The curvature of the energy in N for the spin-1/2 XXZ model on a graph of five sites and eight bonds

The bonds ⟨ij⟩ are 1–2, 1–3, 2–3, 2–4, 2–5, 3–4, 3–5, 4–5. H = Σ J [Δ SᵢᶻSⱼᶻ − SᵢˣSⱼˣ − SᵢʸSⱼʸ], in the sector whose total Sᶻ is N below its maximum. With E(N) the lowest eigenvalue, is G = E(N + 1) + E(N − 1) − 2E(N) positive?
  (a) N = 2; J = 8 on 1–2, 1–3, 2–3, 4–5 and 4 elsewhere; Δ = 2
  (b) N = 2; J = 4 on 4–5 and 8 elsewhere; Δ = 1/2

Bounds are rounded outwards (lower ones down, upper ones up). Percentages come from the rounded numbers as printed.

(a) Take N = 1. No off-diagonal element is positive, so by Perron–Frobenius some ground state is nonnegative and has every symmetry. Up to the site permutations (2 3) and (4 5), the amplitudes (with their weights) are ψ₁ on ↓↑↑↑↑ (1), ψ₂ on ↑↓↑↑↑ (2), ψ₃ on ↑↑↑↓↑ (2). The weight w counts the configurations that share an amplitude. H is symmetric for the squared norm Σ wψ², and ⟨H⟩ = Σ wψ(Hψ)/Σ wψ². On the amplitudes, H acts as
  (Hψ)₁ = 8ψ₁ − 8ψ₂
  (Hψ)₂ = −4ψ₁ − 4ψ₂ − 4ψ₃
  (Hψ)₃ = −4ψ₂ + 4ψ₃
For any positive ψ, the lowest level is a weighted average of the entry-by-entry ratios Hψ/ψ, as the overlap of ψ with that nonnegative ground state shows. So the least ratio is a lower bound (Barta), while ⟨H⟩ is an upper bound. ψ = (12, 23, 8) gives Hψ = (−88, −172, −60), with ratios of about −7.33, −7.48, −7.5. The least gives E(1) ≥ −15/2 = −7.5, and ⟨H⟩ = (−1056 − 7912 − 960)/(144 + 1058 + 128) = −4964/665 ≤ −7.4646.

Take N = 2. The amplitudes (with their weights) are ψ₁ on ↓↓↑↑↑ (2), ψ₂ on ↓↑↑↓↑ (2), ψ₃ on ↑↓↓↑↑ (1), ψ₄ on ↑↓↑↓↑ (4), ψ₅ on ↑↑↑↓↓ (1). Now
  (Hψ)₁ = −4ψ₁ − 4ψ₂ − 4ψ₃
  (Hψ)₂ = −4ψ₁ − 12ψ₂ − 8ψ₄
  (Hψ)₃ = −8ψ₁ − 8ψ₃ − 8ψ₄
  (Hψ)₄ = −4ψ₂ − 2ψ₃ − 16ψ₄ − 2ψ₅
  (Hψ)₅ = −8ψ₄ + 8ψ₅
ψ = (10, 24, 20, 25, 7) gives Hψ = (−216, −528, −440, −550, −144), with ratios of about −21.6, −22, −22, −22, −20.57. The least gives E(2) ≥ −22, and ⟨H⟩ = (−4320 − 25344 − 8800 − 55000 − 1008)/(200 + 1152 + 400 + 2500 + 49) ≤ −21.9651.

Take N = 3. The amplitudes (with their weights) are ψ₁ on ↓↓↓↑↑ (1), ψ₂ on ↓↓↑↓↑ (4), ψ₃ on ↓↑↑↓↓ (1), ψ₄ on ↑↓↓↓↑ (2), ψ₅ on ↑↓↑↓↓ (2). Now
  (Hψ)₁ = 8ψ₁ − 8ψ₂
  (Hψ)₂ = −2ψ₁ − 16ψ₂ − 2ψ₃ − 4ψ₄
  (Hψ)₃ = −8ψ₂ − 8ψ₃ − 8ψ₅
  (Hψ)₄ = −8ψ₂ − 12ψ₄ − 4ψ₅
  (Hψ)₅ = −4ψ₃ − 4ψ₄ − 4ψ₅
ψ = (7, 25, 20, 24, 10) gives Hψ = (−144, −550, −440, −528, −216), with ratios of about −20.57, −22, −22, −22, −21.6. The least gives E(3) ≥ −22, and ⟨H⟩ = (−1008 − 55000 − 8800 − 25344 − 4320)/(49 + 2500 + 400 + 1152 + 200) ≤ −21.9651.

Hence G ≥ −22 − 7.5 − 2·(−21.9651) = 14.4302 and G ≤ −21.9651 − 7.4646 − 2·(−22) = 14.5703, a range of 0.97% of the uncertified numerical value 14.501. So G > 0, and at any chemical potential μ strictly between −14.4651 and −0.0349, E − μN is lower at N = 2 than at 1 or 3.

(b) Take N = 1. Up to the site permutations (2 3) and (4 5), the amplitudes (with their weights) are ψ₁ on ↓↑↑↑↑ (1), ψ₂ on ↑↓↑↑↑ (2), ψ₃ on ↑↑↑↓↑ (2). Now
  (Hψ)₁ = (7/2)ψ₁ − 8ψ₂
  (Hψ)₂ = −4ψ₁ − (9/2)ψ₂ − 8ψ₃
  (Hψ)₃ = −8ψ₂ + (1/2)ψ₃
ψ = (21, 40, 26) gives Hψ = (−493/2, −472, −307), with ratios of about −11.74, −11.8, −11.81. The least gives E(1) ≥ −307/26 ≥ −11.8077, and ⟨H⟩ = (−10353/2 − 37760 − 15964)/(441 + 3200 + 1352) ≤ −11.7966.

Take N = 2. The amplitudes (with their weights) are ψ₁ on ↓↓↑↑↑ (2), ψ₂ on ↓↑↑↓↑ (2), ψ₃ on ↑↓↓↑↑ (1), ψ₄ on ↑↓↑↓↑ (4), ψ₅ on ↑↑↑↓↓ (1). Now
  (Hψ)₁ = −(9/2)ψ₁ − 8ψ₂ − 4ψ₃
  (Hψ)₂ = −8ψ₁ − (7/2)ψ₂ − 8ψ₄
  (Hψ)₃ = −8ψ₁ − (9/2)ψ₃ − 16ψ₄
  (Hψ)₄ = −4ψ₂ − 4ψ₃ − (15/2)ψ₄ − 4ψ₅
  (Hψ)₅ = −16ψ₄ − (1/2)ψ₅
ψ = (13, 14, 23, 16, 13) gives Hψ = (−525/2, −281, −927/2, −320, −525/2), with ratios of about −20.19, −20.07, −20.15, −20, −20.19. The least gives E(2) ≥ −525/26 ≥ −20.1924, and ⟨H⟩ = (−6825 − 7868 − 21321/2 − 20480 − 6825/2)/(338 + 392 + 529 + 1024 + 169) ≤ −20.0840.

Take N = 3. The amplitudes (with their weights) are ψ₁ on ↓↓↓↑↑ (1), ψ₂ on ↓↓↑↓↑ (4), ψ₃ on ↓↑↑↓↓ (1), ψ₄ on ↑↓↓↓↑ (2), ψ₅ on ↑↓↑↓↓ (2). Now
  (Hψ)₁ = −(1/2)ψ₁ − 16ψ₂
  (Hψ)₂ = −4ψ₁ − (15/2)ψ₂ − 4ψ₃ − 4ψ₄
  (Hψ)₃ = −16ψ₂ − (9/2)ψ₃ − 8ψ₅
  (Hψ)₄ = −8ψ₂ − (7/2)ψ₄ − 8ψ₅
  (Hψ)₅ = −4ψ₃ − 8ψ₄ − (9/2)ψ₅
ψ = (13, 16, 23, 14, 13) gives Hψ = (−525/2, −320, −927/2, −281, −525/2), with ratios of about −20.19, −20, −20.15, −20.07, −20.19. The least gives E(3) ≥ −525/26 ≥ −20.1924, and ⟨H⟩ = (−6825/2 − 20480 − 21321/2 − 7868 − 6825)/(169 + 1024 + 529 + 392 + 338) ≤ −20.0840.

Hence G ≥ −20.1924 − 11.8077 − 2·(−20.084) = 8.1679 and G ≤ −20.084 − 11.7966 − 2·(−20.1924) = 8.5042, a range of 4.1% of the numerical value 8.288. So G > 0, and at any chemical potential μ strictly between −8.2763 and −0.1084, E − μN is lower at N = 2 than at 1 or 3.